Torsional levels of 2-ethylfuran

Let φ be the O–C–C–C dihedral angle of 2-ethylfuran (SMILES CCc1ccco1). In cm⁻¹, on 2π-periodic functions,

H = −F d²/dφ² + V, F = 1.05, V = 265 + 65 cos φ + 100 cos 2φ + 240 cos 3φ + 11 cos 4φ + 8 cos 5φ.

V was fitted to MP2/def2-TZVP energies along a relaxed scan (rms error 7 cm⁻¹), and F to the inverse reduced moment of inertia; the rounded numbers define H. Let E₀ < E₁ < … be the levels whose states are even in φ. Bound the ground level E₀ and the spacings above it, and find what they prove about the shape of 2-ethylfuran. All claims are about this model, not about experiment.

Bounds, including derived ones, the tabulated min U and any figure marked "at least" or "at most", are rounded outwards (lower ones down, upper ones up). Percentages come from the printed numbers.

Between 0° and 180°, V peaks at 0° (689.0) and 124° (416.7). The well at 64° has V = 0.639 and V″ = 2221.79, so its harmonic quantum is √(2·1.05·2221.79) = 68.306 and its harmonic ground level 34.792. The well at 180° has V = 63.000 and V″ = 1849.00, so its harmonic quantum is √(2·1.05·1849.00) = 62.313 and its harmonic ground level 94.157.

For any S(φ), Barta's inequality with exp S gives E₀ ≥ min U, where U = V − 1.05(S″ + S′²). A cosine series S makes U a polynomial in cos φ, whose minimum is checked by Sturm's theorem.

S = 9.8 cos φ − 5.5 cos 2φ gives U ≈ 151.1 + 188.5 cos φ + 127.3 cos 2φ + 126.8 cos 3φ + 74.5 cos 4φ + 8.0 cos 5φ, with the minima 19.2 at 63° and 20.7 at 153°.

S = 1.462 cos φ − 2.046 cos 2φ − 2.928 cos 3φ gives a U with the minima 33.16 at 58°, 33.15 at 72° and 81 at 180°.

S = 7.437 cos φ − 6.066 cos 2φ − 1.303 cos 3φ − 0.5076 cos 4φ gives a U with the minima 33.500 at 57°, 33.504 at 72° and 33.500 at 180°.

cosines in S | best min U found | distance to the upper bound 34.221026, relative to the zero-point energy 33.6 | time
1 | 0.6 | 100% | 70 ms
2 | 19.1 | 45% | 90 ms
3 | 33.1 | 3.3% | 100 ms
4 | 33.49 | 2.2% | 200 ms
6 | 34.161 | 0.18% | 300 ms
8 | 34.2137 | 0.022% | 400 ms
12 | 34.22066 | 0.0011% | 1.0 s

Excited levels need another argument. Keep cos mφ for m ≤ M. Within the omitted waves H ≥ 1.05m², and only the first 5 of them couple back, so a finite matrix bounds every level from below. That floor passes E₁ only from m ≈ √(93.43/1.05) = 9.4. The upper ends are Ritz values, and the results after this table use M = 32. Rows that would repeat the one above are left out.

M | E₀ | E₁ | time
4 | [−68, 90] | [−12, 129] | 7 ms
8 | [−3, 41] | [18, 98] | 8 ms
12 | [32.7, 34.7] | [79, 94] | 10 ms
16 | [34.190, 34.250] | [93.418, 93.438] | 10 ms
20 | [34.22095, 34.22118] | [93.42909, 93.42927] | 20 ms
24 | [34.221023, 34.221029] | [93.429161, 93.429163] | 20 ms
28 | [34.221025, 34.221026] | [93.429161, 93.429162] | 20 ms

In this table Barta's bound with 4 cosines is passed at M = 16. The lowest harmonic level, 34.792, is too high by at least 0.57.

With E₁ in [93.429161, 93.429162], the spacing E₁ − E₀ is 59.208 to 59.209. The same truncation works in the other sector, where the bounds are subtracted before rounding. Among sin mφ, the lowest level is at most 7×10⁻¹⁰ above E₀. E₀ is about 382.5 below the lowest peak, at 124°.

Which levels belong to the well at 180°? A Ritz vector's residual, over the certified distance to the neighbouring levels, bounds the error in any probability (Davis–Kahan), here by 2×10⁻⁵. The weights from 124° to 180°, with its symmetric images, are:

level | energy | weight
E₀ | [34.221025, 34.221026] | ≤ 0.001
E₁ | [93.429161, 93.429162] | ≥ 0.999

So E₁ is the first of these levels to lie mostly in that range, and it is below the well's rim, 416.7. That conformer of 2-ethylfuran is 59.208 to 59.209 cm⁻¹ above the ground level. Against the well at 64°, the minima alone would say 62.36, and the harmonic levels 59.37.

Gaps and ratios use the printed bounds unless stated. Intermediate decimals and uncertified values are each rounded from full precision, but the harmonic levels and the differences between wells use the printed ones.